Random pinning in a harmonic square brush: the zero-point energy

Atoms of mass 1 on the infinite square brush (a square lattice of A sites, each with one B site hanging from it) have one displacement x each. An A site (1/2 of all) has 4 square bonds and 1 pendant bond, and a B site has 1 pendant bond. A bond costs ½K(x_i − x_j)², with K = 2 (square) and 1 (pendant), and each B site has a tether 4x². Independently, with probability 1/4, each tether has its stiffness multiplied by 16.
Bound the quantum ground-state energy per atom, e, with ħ = 1.

Bounds and ranges, including those in percent, are rounded outwards (lower ends down, upper ends up). Gaps and other percentages come from the printed bounds.

Let ξ = 1 or 16 be the factor on a tether's stiffness, so that ξ_k = ⟨ξᵏ⟩ = 19/4, 259/4, 4099/4, 65539/4, 1048579/4. With D the force-constant matrix in mass-weighted coordinates, e = ½ tr √D per atom. This is 1.4747651 to 1.4747652 if every ξ = 1, and 3.5667603 to 3.5667604 if every ξ = 16. It is jointly concave in the ξ's and, as a trace norm, jointly convex in their square roots. By Jensen's inequality, the uniform crystal with ξ = 19/4 gives e ≤ 2.288002, and that with ξ = 49/16 = ⟨√ξ⟩² gives e ≥ 1.988821. Raising one ξ lowers D^(−1/2), and with it the slope of e in any other, so e is also concave in the probability. Two pure domains thus give e ≥ 3/4 × 1.4747651 + 1/4 × 3.5667603 ≥ 1.997763.

At most μ₀ = 1 mode per atom can have ω > 0. The moments μ_k = tr Dᵏ per atom are sums over closed walks on the atoms. Staying has the weight 9/m on A and (1 + 8ξ)/m on B, and stepping along a bond −K/m. Using one tether j times brings a factor ξ_j:
μ₁ = 5 + 4ξ₁ = 24
μ₂ = 50 + 8ξ₁ + 32ξ₂ = 2160
μ₃ = 596 + 24ξ₁ + 96ξ₂ + 256ξ₃ = 269262
μ₄ = 7672 + 192ξ₁ + 320ξ₂ + 1024ξ₃ + 2048ξ₄ = 34634616
μ₅ = 104000 + 2400ξ₁ + 2240ξ₂ + 3840ξ₃ + 10240ξ₄ + 16384ξ₅ = 4466954904

Now 2e sums ω over the modes, and μ_k sums ω²ᵏ. By Hölder's inequality, e ≤ ½√(μ₀μ₁) ≤ 2.4495 and e ≥ ½√(μ₁³/μ₂) ≥ 1.2649. Polynomials that are nonnegative for ω ≥ 0 and have no odd power beyond ω, summed over the modes, do better:
(ω − 3)²(ω − 11)²(ω² + 28ω + 229) = ω⁶ − 293ω⁴ + 35215ω² − 181104ω + 249381 ≥ 0, so 362208e ≤ 249381μ₀ + 35215μ₁ − 293μ₂ + μ₃, or e ≤ 2.0180.
ω(ω − 3)²(ω − 11)²(229ω³ + 6412ω² + 58909ω + 181104) = 229ω⁸ − 60629ω⁶ + 4687939ω⁴ − 103188195ω² + 197222256ω ≥ 0, so 394444512e ≥ 103188195μ₁ − 4687939μ₂ + 60629μ₃ − 229μ₄, or e ≥ 1.8870.

Such polynomials with n double roots need the moments up to μ_2n, and the best roots are Gauss nodes. The moments are exact, from an expansion in the fluctuations of ξ with the listed number of terms.
n | μ_2n/μ_(2n−1) | terms | e ≥ | e ≤ | gap/upper bound | seconds from n − 1 to n
2 | 129 | 27 | 1.955 | 2.017 | 3.1% | 0.002
3 | 129 | 68 | 1.9878 | 2.0008 | 0.65% | 0.003
4 | 129 | 148 | 1.9949 | 1.9983 | 0.17% | 0.004
5 | 129 | 296 | 1.99670 | 1.99790 | 0.060% | 0.004
6 | 129 | 584 | 1.99686 | 1.99786 | 0.050% | 0.005
8 | 129 | 2384 | 1.997648 | 1.997775 | 0.0064% | 0.01
10 | 129 | 9386 | 1.997747 | 1.997767 | 0.0010% | 0.06
12 | 129 | 35300 | 1.997759 | 1.997766 | 0.00035% | 0.2
The moments haven't caught up with the lower bound from uniform crystals, and 1.997763 ≤ e ≤ 1.997766.

The random mixture lies at most 0.00011% above two pure domains. At other probabilities, with n = 15:
probability | μ₁ | μ₂ | e ≥ | e ≤ | excess over domains
0.1 | 15 | 918 | 1.683964 | 1.683966 | at most 0.000082%
0.5 | 39 | 4230 | 2.520764 | 2.520765 | 0.00004% to 0.00010%
0.75 | 54 | 6300 | 3.043762 | 3.043763 | 0.00001% to 0.00005%
0.9 | 63 | 7542 | 3.357561 | 3.357562 | 0.000003% to 0.000037%